The lowest band of a two-dimensional electron in a reversing magnetic field

H = −∂²/∂x² + (−i∂/∂y − A(x))² + V(x) acts in the continuum plane. The field B = A′ is −2 for x < 0, −2 for 0 < x < 0.5 and 1 for x > 0.5, and A(0) = 0. V is −0.5 for 0 < x < 0.5, and otherwise 0. Enclose E, the bottom of the spectrum.

Bounds are rounded outwards (lower ones down, upper ones up), and the least values of G and the parabolas' minima are rounded down. Gaps come from the printed numbers.

Here A = −2x, −2x and x − 1.5 in turn. For ψ = e^(iky)f(x), the potential for f is (A − k)² + V, with lowest level E(k). The commutator of the two velocities gives H ≥ −B + V ≥ −1. Dropping the field altogether gives −0.016.

From above, take f = 21 + 8x − 4x² on −1.5 < x < 3.5, and 0 elsewhere.
x | ∫f² | ∫f′² | ∫Af² | ∫A²f²
−1.5 to 0 | 1359/5 | 312 | 4563/20 | 10287/35
0 to 0.5 | 3859/15 | 56/3 | −8057/60 | 9587/105
0.5 to 3.5 | 5688/5 | 336 | 36/5 | 16704/35
The best k is ⟨A⟩ ≈ 0.0606, with energy 0.4000 + 0.5175 − 0.0037 − 0.0772 (the last from V), so E ≤ 0.837.

At k = −0.1, for any continuous F, expanding ∫(f′ + Ff)² ≥ 0 bounds E(k) by the least of G = F′ − F² + (A + 0.1)² + V.
x | F | G | least
below −0.5 | −0.68 + 1.6x | 1.1476 + 1.776x + 1.44x² | 0.600
−0.5 to −0.25 | −0.7 + 1.56x | 1.08 + 1.784x + 1.5664x² | 0.579
−0.25 to 0 | −0.74 + 1.4x | 0.8624 + 1.672x + 2.04x² | 0.571
0 to 0.25 | −0.74 + 1.6x | 0.5624 + 1.968x + 1.44x² | 0.562
0.25 to 0.5 | −0.59 + x | 0.1619 + 0.78x + 3x² | 0.544
0.5 to 0.75 | −0.17 + 0.16x | 2.0911 − 2.7456x + 0.9744x² | 0.580
0.75 to 1 | −0.35 + 0.4x | 2.2375 − 2.52x + 0.84x² | 0.557
1 to 1.25 | −0.51 + 0.56x | 2.2599 − 2.2288x + 0.6864x² | 0.546
1.25 to 1.5 | −0.66 + 0.68x | 2.2044 − 1.9024x + 0.5376x² | 0.560
1.5 to 1.75 | −0.72 + 0.72x | 2.1616 − 1.7632x + 0.4816x² | 0.550
1.75 to 2 | −0.72 + 0.72x | 2.1616 − 1.7632x + 0.4816x² | 0.547
2 to 2.25 | −0.72 + 0.72x | 2.1616 − 1.7632x + 0.4816x² | 0.561
2.25 to 2.5 | −0.54 + 0.64x | 2.3084 − 2.1088x + 0.5904x² | 0.552
above 2.5 | −1.44 + x | 0.8864 + 0.08x | 1.086
So E(−0.1) ≥ 0.544, against an uncertified estimate of 0.701.

Outside −5 ≤ k ≤ 4, |A − k| ≥ 4 for 0 ≤ x ≤ 0.5. Any zero of A − k then has 2.5 magnetic lengths of uniform field on each side. Cut out with Neumann ends, that oscillator starts above 0.98|B|, and the potential is higher everywhere else, so E(k) ≥ 0.98. In between, E(k) − k² is a minimum of functions linear in k, so it's concave and lies above its chords. Fine step potentials bound E(k) at each node:
k | E(k) ≥ | parabola below E back to the last node (rounded) | its minimum
−5 | 21.116 | – | –
−1 | 1.241 | k² + 1.0313k + 1.2723 | 1.241 at −1
−0.2 | 0.705 | k² + 0.5300k + 0.7710 | 0.700 at −0.27
−0.11 | 0.701 | k² + 0.2656k + 0.7181 | 0.700 at −0.133
0 | 0.708 | k² + 0.1736k + 0.7080 | 0.700 at −0.09
0.4 | 0.815 | k² − 0.1325k + 0.7080 | 0.703 at 0.07
1 | 0.974 | k² − 1.1350k + 1.1090 | 0.786 at 0.57
1.7 | 0.999 | k² − 2.6643k + 2.6383 | 0.863 at 1.33
2.5 | 0.999 | k² − 4.2000k + 5.2490 | 0.839 at 2.10
3.2 | 0.999 | k² − 5.7000k + 8.9990 | 0.876 at 2.85
4 | 0.999 | k² − 7.2000k + 13.7990 | 0.839 at 3.60
The weakest stretch, −0.11 to 0, gives E ≥ 0.700.

Finite elements at k = −0.115 give E ≤ 0.70119. Adding nodes where the bound is weakest, with each E(k) bounded to five places:
nodes | weakest k | lower | gap/max abs(B) | seconds
2 | 0.62 | −11 | 5.9 | 0.7
4 | −0.32 | −0.8 | 0.75 | 1
7 | −0.46 | 0.49 | 0.11 | 2
11 | −0.09 | 0.70061 | 2.9e-4 | 3
13 | −0.27 | 0.70104 | 7.5e-5 | 4
With 13 nodes, the parabolas stay above the unrounded upper bound outside [−1, −0.09], so any minimizing k lies there.

At k = −0.115, ⟨x⟩ ≈ 0.98, ⟨(A − k)²⟩ ≈ 0.378 and E″ ≈ 1.1, and the regions hold 0.11369, 0.17835 and 0.70796 of the state (uncertified). The band dips at least 0.298 below the bulk Landau level 1.